Is the ground state in a magnetic field rotationally symmetric?

(a) A particle in the plane has H = −∇² − BL + B²r²/4 + v, with L its angular momentum, B = 1 and v = r²/4 − 4r. Let E(m) be its lowest energy with L = m. Without a field the ground state has m = 0. Prove or refute that it still has.
(b) As in (a), with v = r²/4 − 8r.
(c) As in (a), with v = r²/4 − 16r.

Bounds are rounded outwards (lower ones down, upper ones up). Differences and percentages come from the rounded numbers as printed.

(a) For ψ = rᵐe^(imθ)f(r) with m ≥ 0, f is a radial function in 2m + 2 dimensions with V = v + B²r²/4 − mB, and E(−m) = E(m) + 2mB.

For m = 5, V = r²/2 − 4r − 5. Take f = φ = r¹² e^(−4r), so that f′/φ = 12/r − 4. Averaging over the normalized φ², ⟨rⁿ⁺¹⟩/⟨rⁿ⟩ = (n + 36)/8, so ⟨1/r²⟩ = 32/595, ⟨1/r⟩ = 8/35, ⟨r⟩ = 9/2 and ⟨r²⟩ = 333/16. Then
  kinetic = ⟨16 − 96/r + 144/r²⟩ = 16 − 768/35 + 4608/595 = 1072/595
  potential = ⟨r²/2 − 4r − 5⟩ = 333/32 − 18 − 5 = −403/32
and E(5) ≤ 1072/595 − 403/32 < −10.79.

For m = 0, V = r²/2 − 4r. For real W(r), integrating ‖ψ′ + Wψ‖² by parts gives H = A†A + U, with A = d/dr + W and U = V + div W − W², where div W = W′ + W/r (it is enough to treat ψ that vanish near r = 0). As A†A ≥ 0, E(0) ≥ inf U, and a number lies under U if the difference can be written with no negative term. With W = ar, U = (1/2 − a²)r² − 4r + 2a, and inf U is largest near a = 0.0615. For W = r/6,
  div W = 1/3 and W² = r²/36
  U = 17r²/36 − 4r + 1/3
  U + 49/6 = 17r²/36 − 4r + 17/2 = (17/36)(r − 72/17)² + 1/34 ≥ 0
so E(0) ≥ −49/6 > −8.17.

So the claim is false. Uncertified, the levels for m = 0 to 5 are −7.311, −8.238, −9.031, −9.711, −10.302 and −10.818. The proved E(0) − E(5) ≥ −8.17 + 10.79 = 2.62 is 75% of the numerical difference.

(b) For m = 5, V = r²/2 − 8r − 5. Take f = φ = r⁴³ e^(−6r), so that f′/φ = 43/r − 6. Averaging over the normalized φ², ⟨rⁿ⁺¹⟩/⟨rⁿ⟩ = (n + 98)/12, so ⟨1/r²⟩ = 3/194, ⟨1/r⟩ = 12/97, ⟨r⟩ = 49/6 and ⟨r²⟩ = 539/8. Then
  kinetic = ⟨36 − 516/r + 1849/r²⟩ = 36 − 6192/97 + 5547/194 = 147/194
  potential = ⟨r²/2 − 8r − 5⟩ = 539/16 − 196/3 − 5 = −1759/48
and E(5) ≤ 147/194 − 1759/48 < −35.88.

For m = 0, V = r²/2 − 8r. With W = ar, U = (1/2 − a²)r² − 8r + 2a, and inf U is largest near a = 0.0156. For W = r/20,
  div W = 1/10 and W² = r²/400
  U = 199r²/400 − 8r + 1/10
  U + 257/8 = 199r²/400 − 8r + 1289/40 = (199/400)(r − 1600/199)² + 511/7960 ≥ 0
so E(0) ≥ −257/8 > −32.13.

So the claim is false. Uncertified, the levels for m = 0 to 5 are −31.297, −32.281, −33.232, −34.152, −35.040 and −35.898. The proved E(0) − E(5) ≥ −32.13 + 35.88 = 3.75 is 82% of the numerical difference.

(c) For m = 5, V = r²/2 − 16r − 5. Take f = φ = r⁵⁹ e^(−4r), so that f′/φ = 59/r − 4. Averaging over the normalized φ², ⟨rⁿ⁺¹⟩/⟨rⁿ⟩ = (n + 130)/8, so ⟨1/r²⟩ = 1/258, ⟨1/r⟩ = 8/129, ⟨r⟩ = 65/4 and ⟨r²⟩ = 8515/32. Then
  kinetic = ⟨16 − 472/r + 3481/r²⟩ = 16 − 3776/129 + 3481/258 = 19/86
  potential = ⟨r²/2 − 16r − 5⟩ = 8515/64 − 260 − 5 = −8445/64
and E(5) ≤ 19/86 − 8445/64 < −131.73.

For m = 0, V = r²/2 − 16r. With W = ar, U = (1/2 − a²)r² − 16r + 2a, and inf U is largest near a = 0.00390. For W = r/100,
  div W = 1/50 and W² = r²/10000
  U = 4999r²/10000 − 16r + 1/50
  U + 3201/25 = 4999r²/10000 − 16r + 6403/50 = (4999/10000)(r − 80000/4999)² + 8597/249950 ≥ 0
so E(0) ≥ −3201/25 = −128.04.

So the claim is false. Uncertified, the levels for m = 0 to 5 are −127.294, −128.290, −129.278, −130.258, −131.231 and −132.195. The proved E(0) − E(5) ≥ −128.04 + 131.73 = 3.69 is 75% of the numerical difference.